Bounds on the magnetization curve of the spin-1 Heisenberg antiferromagnet on a bond-depleted body-centred cubic lattice, J = (1, 1/2, 3/4)

Spins 1 sit on an infinite body-centred cubic lattice with 3/8 of its bonds removed. Its 3D cell has four sites (A, B1, B2, C), and B1(0,0,1) is B1 shifted by (0,0,1) cells. Each cell's ten bonds form three symmetry classes:
class 1, J₁ = 1: A–B1, A–B1(0,0,1), A–B1(−1,−1,0), A–B2, A–B2(0,0,−1), A–B2(1,1,0) (making sheets)
class 2, J₂ = 1/2: A–B1(0,−1,0), A–B2(0,1,0) (making three-site paths)
class 3, J₃ = 3/4: B1–C, B2–C(−1,0,1) (making three-site paths)
H = Σ J Sᵢ·Sⱼ − h Σ Sᶻᵢ counts each bond once, with ħ = 1. Bound the ground-state energy per site e at every h ≥ 0, and the field h* at which all spins become polarized.

Decimal bounds and ranges are rounded outwards (lower ends down, upper ends up). Gaps come from the rounded bounds.

Let c₁, c₂, c₃ be the mean of ⟨S·S⟩ over each class, and m that of ⟨Sᶻ⟩, which by site letter is m = (1/4)m(A) + (1/2)m(B) + (1/4)m(C). Then e = (3/2)c₁ + (1/4)c₂ + (3/8)c₃ − hm. A piece with total spin T has Tᶻ ≤ T, so any rising line under its levels, plotted against T, is an operator inequality in Tᶻ. Averaged over the piece's symmetry copies, it holds for these means in any state. S₁, S₂, … are a piece's spins as listed, and a sum of spins shares its letter with its quantum number.

The bond A–B1 has levels −2, −1, 1 at T = 0, 1, 2, so c₁ ≥ max[−2, m(A) + m(B) − 2, 2m(A) + 2m(B) − 3].
The bond A–B1(0,−1,0) likewise gives c₂ ≥ max[−2, m(A) + m(B) − 2, 2m(A) + 2m(B) − 3].
The bond B1–C likewise gives c₃ ≥ max[−2, m(B) + m(C) − 2, 2m(B) + 2m(C) − 3].
(a) On the six-arm star {A, B1, B2, B1(0,0,1), B2(0,0,−1), B1(−1,−1,0), B2(1,1,0)}, K = S₂+…+S₇ and T = S₁+K give S₁·K = (1/2)T(T+1) − (1/2)K(K+1) − 1. Its lowest level for each T is −2, −3, −4, −5, −6, −7, −1, 6 at T = 0, 1, 2, 3, 4, 5, 6, 7, and Tᶻ averages to m(A) + 6m(B). So
  6c₁ ≥ max[−7, 6m(A) + 36m(B) − 37, 7m(A) + 42m(B) − 43].
(b) On the square {A, A(0,0,1), B2, B1(0,0,1)} (opposite corners first), K = S₁+S₂, L = S₃+S₄ and T = K+L give K·L = (1/2)T(T+1) − (1/2)L(L+1) − (1/2)K(K+1). Its lowest level for each T is −6, −5, −3, 0, 4 at T = 0, 1, 2, 3, 4, and Tᶻ averages to 2m(A) + 2m(B). So
  4c₁ ≥ max[−6, 2m(A) + 2m(B) − 6, 4m(A) + 4m(B) − 7, 6m(A) + 6m(B) − 9, 8m(A) + 8m(B) − 12].
(c) On the three-arm star {A, B1, B2, B1(0,−1,0)}, K = S₂+S₃+S₄ and T = S₁+K give S₁·K = (1/2)T(T+1) − (1/2)K(K+1) − 1. Its lowest level for each T is −2, −3, −4, −1, 3 at T = 0, 1, 2, 3, 4, and Tᶻ averages to m(A) + 3m(B). So
  2c₁ + c₂ ≥ max[−4, 3m(A) + 9m(B) − 10, 4m(A) + 12m(B) − 13].
(d) On the eight-arm star {A, B1, B2, B1(0,−1,0), B1(0,0,1), B2(0,1,0), B2(0,0,−1), B1(−1,−1,0), B2(1,1,0)}, K = S₂+…+S₉ and T = S₁+K give S₁·K = (1/2)T(T+1) − (1/2)K(K+1) − 1. Its lowest level for each T is −2, −3, −4, −5, −6, −7, −8, −9, −1, 8 at T = 0, 1, 2, 3, 4, 5, 6, 7, 8, 9, and Tᶻ averages to m(A) + 8m(B). So
  6c₁ + 2c₂ ≥ max[−9, 8m(A) + 64m(B) − 65, 9m(A) + 72m(B) − 73].

Minimizing e under these, with c₁ ≤ 1, c₂ ≤ 1, c₃ ≤ 1, |m(A)| ≤ 1, |m(B)| ≤ 1 and |m(C)| ≤ 1, gives a broken line:
h | optimal c₁, c₂, c₃ | optimal m(A), m(B), m(C) | e ≥
0 to 3/2 | −7/6, −1, −2 | 1, −5/12, 5/12 | −11/4 − (7/48)h
3/2 to 3 | −7/6, −1, −1 | 7/12, 0, 1 | −19/8 − (19/48)h
3 to 7 | −17/16, −21/16, 1/2 | −1/16, 3/4, 1 | −111/64 − (39/64)h
7 to 9 | −3/4, −1, 1/2 | 1/4, 3/4, 1 | −19/16 − (11/16)h
9 to 91/9 | −3/10, −2/5, 7/10 | 9/20, 17/20, 1 | −23/80 − (63/80)h
91/9 to 11 | 0, 0, 3/4 | 5/8, 7/8, 1 | 9/32 − (27/32)h
11 to 95/8 | 0, 3/7, 6/7 | 4/7, 13/14, 1 | 3/7 − (6/7)h
above 95/8 | 1, 1, 1 | 1, 1, 1 | 17/8 − h
As e is concave in h, and its slope is at least −1, only the corners need proof, each by a positive combination of the inequalities. For example:
  h = 0: e = (3/8)c₃ + (3/4)c₁ + (1/4)(3c₁ + c₂) ≥ −3/4 − 7/8 − 9/8 = −11/4
  h = 9: e = (3/2)(−m(C)) + (3/8)(c₃ − 2m(B) − 2m(C)) + (1/2)(2c₁ − 3m(A) − 3m(B)) + (1/4)(2c₁ + c₂ − 3m(A) − 9m(B)) ≥ −3/2 − 9/8 − 9/4 − 5/2 = −59/8
  h = 95/8: e = (71/32)(−m(C)) + (77/80)(c₁ − 2m(A) − 2m(B)) + (3/8)(c₃ − 2m(B) − 2m(C)) + (1/160)(6c₁ − 7m(A) − 42m(B)) + (1/4)(2c₁ + c₂ − 4m(A) − 12m(B)) ≥ −71/32 − 231/80 − 9/8 − 43/160 − 13/4 = −39/4

Trial states give upper bounds. In the cone state the spins have azimuth 0° at A, 180° at B1, 180° at B2, 0° at C in every cell, and one polar angle θ. So e ≤ −(17/8) sin²θ + (17/8) cos²θ − h cos θ, which is least at cos θ = (2/17)h, up to 1.
State 1 has A and C down and the rest up: c₁ = −1, c₂ = −1, c₃ = −1 and m = 0, so e ≤ −17/8.
State 2 has A down and the rest up: c₁ = −1, c₂ = −1, c₃ = 1 and m = 1/2, so e ≤ −11/8 − (1/2)h.
State 3 has all spins up: c₁ = 1, c₂ = 1, c₃ = 1 and m = 1, so e ≤ 17/8 − h.

The pieces are added one at a time below. Gaps are relative to 2.125, the size of the trial energy at h = 0. The last column is what the inequalities allow once e is at most the trial energy, before that is rounded.
h | e ≥ from bonds | with (a) | with (b) | with (c) | with (d) | e ≤ | gap | m over its saturated value
0 | −4.250 | −3.000 | −3.000 | −2.917 | −2.750 | −2.125 (state 1) | 29% | ≤ 0.48
2 | −4.375 | −3.334 | −3.271 | −3.271 | −3.167 | −2.375 (state 2) | 37% | ≤ 0.72
4 | −5.125 | −4.459 | −4.284 | −4.250 | −4.172 | −3.375 (state 2) | 38% | 0.16 to 0.80
6 | −6.125 | −5.792 | −5.517 | −5.417 | −5.391 | −4.375 (state 2) | 48% | 0.31 to 0.92
8 | −7.375 | −7.167 | −6.855 | −6.688 | −6.688 | −5.889 (cone) | 38% | 0.46 to 1.00
10 | −8.875 | −8.584 | −8.296 | −8.163 | −8.163 | −7.875 (state 3) | 14% | 0.62 to 1.00

Above h = 95/8 the lower bound equals the polarized state's energy, so h* ≤ 95/8. The cone is lower than that state up to h = 17/2. Small tilts εu, with u = 9, −5, −5, 1 on A, B1, B2, C, do better. As Σ(uᵢ − uⱼ)² is 1176, 392 and 72 by class, they change a cell's energy by ε²/2 times hΣSᵢuᵢ² − ΣJSᵢSⱼ(uᵢ − uⱼ)² = 132h − 1426, which is negative for h < 713/66. So 10.803 ≤ h* ≤ 11.875.